The lowest energy per electron in the attractive Hubbard model on a two-dimensional net with four-rings, 8-rings and four sites per cell

Spin-½ electrons move on an infinite two-dimensional lattice with sites A, B, C and D in each cell. Each cell's bonds, with the far end's cell offset in brackets, are of four types:
  α: A–C, B–D
  β: A–D
  γ: B–C
  δ: C–C(1,0), B–B(1,1)
Coordination numbers are 2 for A and D, and 4 for B and C.

  H = −Σ_bonds t T_ij + Σ_sites U d_i,

with T_ij = Σ_σ (c†_iσ c_jσ + h.c.), n_i = n_i↑ + n_i↓ and d_i = n_i↑ n_i↓. Here t = 1 and U = −4. What is the least x = x_c for which H + xN ≥ 0 at every electron number N? Then −x_c is the infimum of the energy per electron.

Bounds are rounded outwards (lower ones down, upper ones up), and Lanczos's values of Δ up. Percentages come from the printed bounds.

A lower bound on x_c. A pair of energy Δ shows that x_c ≥ −Δ/2. At wave vector k the one-electron levels solve ε⁴ + (2 cos k₁ + 2 cos(k₁ + k₂))ε³ − (4 − 2 cos k₂ − 2 cos(2k₁ + k₂))ε² − (4 cos k₁ + 4 cos(k₁ + k₂))ε − 2 cos k₂ − 2 cos(2k₁ + k₂) = 0. Apply c†_A↑ c†_A↓ + 3 c†_B↑ c†_B↓ + 3 c†_C↑ c†_C↓ + c†_D↑ c†_D↓, summed over the cells R with phase exp(ik·R) at k = (0, 0), to the empty lattice. Lanczos's recursion from this state has the diagonal elements −4, 0, −8/557, ≈0.013505, ≈−0.060939 and squared couplings 14.4, 557/45, ≈9.8558, ≈12.001. Numbers marked ≈ are rounded from exact fractions, which the later steps use. Two vectors give Δ = −2 − √(4 + 14.4) ≤ −6.2895, and further ones −6.8544, −7.0058 and −7.0673.
A larger basis has every configuration, up to translation, that H reaches in a few steps from a pair within one site. With 92 of them, the lowest Δ is about −7.011 at k = (0, 0), −6.839 at (0, π/2), −6.774 at (0, π), −6.799 at (2π/3, −2π/3), −6.208 at (2π/3, 2π/3), −5.980 at (π, 0) and −6.293 at (π, π/2). At k = (0, 0) the proved bounds are:
steps | configurations | x_c is at least
1 | 16 | 3.1489
2 | 40 | 3.4285
3 | 92 | 3.5057
4 | 192 | 3.5383
6 | 576 | 3.5646
7 | 864 | 3.5684
One electron at k = (0, 0) has energy at most −3.4142, so x_c ≥ 3.4142, which is no better.

An upper bound. Spread the terms of one cell of H + xN over equivalent places in a cluster operator h, or in several (I, II, …). The whole is then a positive sum of symmetric copies of these, so if the empty state is lowest in each, it is an exact ground state. The table has the least x for which this was proved, with each type of term's total shared equally and with the shares optimized. In equal sharing, each of several clusters counts once for every symmetric copy that it has per cell. The equivalent sites are A ~ D and B ~ C. Sites are named by position, so B10 is site B of cell (1,0).
row | sites | bonds | equal weights | optimized | excess over 3.5684 | seconds
(a) | A00 D00; B00 C00; A00 C00; B00 B11 | 1β; 1γ; 1α; 1δ | 5.124 | 4.475 | 25% | 0.2
(b) | A00 B00 C00; A00 B00 D00; A00 C00 C10 | 1α 1γ; 1α 1β; 1α 1δ | 4.847 | 4.420 | 24% | 0.3
(c) | A00 B00 D00; B00 C00 C10 | 1α 1β; 1γ 1δ | 4.953 | 4.221 | 18% | 0.2
(d) | A00 B00 C00 D00; A00 B00 C00 C10 | 2α 1β 1γ; 1α 1γ 1δ | 5.049 | 4.178 | 17% | 0.2
(e) | A00 B00 C00 D00; A00 B00 D00 B11 | 2α 1β 1γ; 1α 1β 1δ | 6.530 | 4.391 | 23% | 0.3
(f) | A00 B00 C00 D00 C10 | 2α 1β 1γ 1δ | 4.592 | 4.161 | 17% | 0.2
(g) | A00 B00 C00 D00 A10 C10 | 3α 1β 1γ 1δ | 4.596 | 4.146 | 16% | 0.5
(h) | B00 A11 B11 C11 D11 B22 | 2α 1β 1γ 2δ | 4.699 | 4.028 | 13% | 0.4
(i) | A00 B00 C00 D00 A10 B10 C10 | 3α 1β 2γ 1δ | 5.507 | 4.051 | 14% | 2
(j) | B00 C01 A11 B11 C11 D11 C21 | 2α 1β 1γ 3δ | 4.997 | 3.958 | 11% | 1
(k) | B00 C01 A11 B11 C11 D11 C21 B22 | 2α 1β 1γ 4δ | 5.489 | 3.905 | 9.4% | 4

Row (a), with sites numbered from 1 as listed, has bonds β 12 in I, γ 12 in II, α 12 in III and δ 12 in IV. At x = 4.48, take
  h on I = −T_12 + 2.006(n_1 + n_2)/2.
  h on II = −T_12 − 2.715(d_1 + d_2)/2 + 2.794(n_1 + n_2)/2.
  h on III = −2 T_12 − 8 d_1 + 0.146 d_2 + 6.954 n_1 + 0.579 n_2.
  h on IV = −2 T_12 − 5.431(d_1 + d_2)/2 + 5.587(n_1 + n_2)/2.
With 1, 2, … electrons the lowest levels are all positive: about 0.003, 0.006, 2.01, 4.01 on I; 0.40, 0.003, 1.83, 2.87 on II; 0.004, 0.007, 5.19, 7.21 on III; 0.79, 0.005, 3.67, 5.74 on IV. So x_c ≤ 4.48. The table's 4.475 has a separate certificate, not shown, with less rounded coefficients.

Row (b) has bonds α 13, γ 23 in I, α 23, β 13 in II and α 12, δ 23 in III. At x = 4.43, take
  h on I = −0.883 T_13 − T_23 − 3.456 d_1 + 0.047 d_2 − 2.763 d_3 + 3.11 n_1 + 0.709 n_2 + 2.316 n_3.
  h on II = −0.156 T_23 − T_13 − 0.368 d_1 − 1.093 d_3 + 0.011 d_2 + 1.033 n_1 + 1.668 n_3 + 0.038 n_2.
  h on III = −0.961 T_12 − 2 T_23 − 3.083 d_1 − 4.176 d_2 − 1.119 d_3 + 3.049 n_1 + 3.773 n_2 + 2.024 n_3.
The levels are all positive: about 0.18, 0.006, 1.49, 2.45, 4.65, 6.10 on I; 0.003, 0.006, 0.24, 0.35, 2.40, 4.03 on II; 0.60, 0.01, 2.50, 3.00, 6.83, 9.31 on III. So x_c ≤ 4.43. The table's 4.420 has a separate certificate.

Row (g) has bonds α 13 24 56, β 14, γ 23, δ 36. At x = 4.15, take
  h = −1.595 T_13 + 0.134 T_24 − 0.539 T_56 − T_14 − T_23 − 2 T_36 − 6.799 d_1 + 0.228 d_4 − 1.429 d_5 − 0.119 d_2 − 5.533 d_3 − 2.348 d_6 + 6.511 n_1 + 0.189 n_4 + 1.6 n_5 + 0.648 n_2 + 5.047 n_3 + 2.605 n_6.
The levels are all positive: about 0.006, 0.006, 0.009, 0.19, 1.02, 1.58, 2.85, 3.63, 7.38, 9.33, 14.52, 17.20. So x_c ≤ 4.15. The table's 4.146 has a separate certificate.

Row (h) has bonds α 24 35, β 25, γ 34, δ 13 36. At x = 4.03, take
  h = −0.205 T_24 − 1.795 T_35 − T_25 − T_34 − 2(T_13 + T_36)/2 − 1.204 d_2 − 6.796 d_5 − 1.565(d_1 + d_6)/2 − 5.538 d_3 − 0.897 d_4 + 1.441 n_2 + 6.619 n_5 + 1.974(n_1 + n_6)/2 + 4.995 n_3 + 1.091 n_4.
The levels are all positive: about 0.26, 0.003, 0.78, 1.07, 1.89, 2.16, 3.25, 3.63, 6.82, 8.27, 13.83, 16.24. So x_c ≤ 4.03. The table's 4.028 has a separate certificate.

Row (k) is best, and equal weights reach only 4.592. Result: 3.5684 ≤ x_c ≤ 3.905. So no larger complex can lie more than 0.3366 per electron below the best of the trial states. The upper bound comes from row (k), by a separate certificate that is not shown.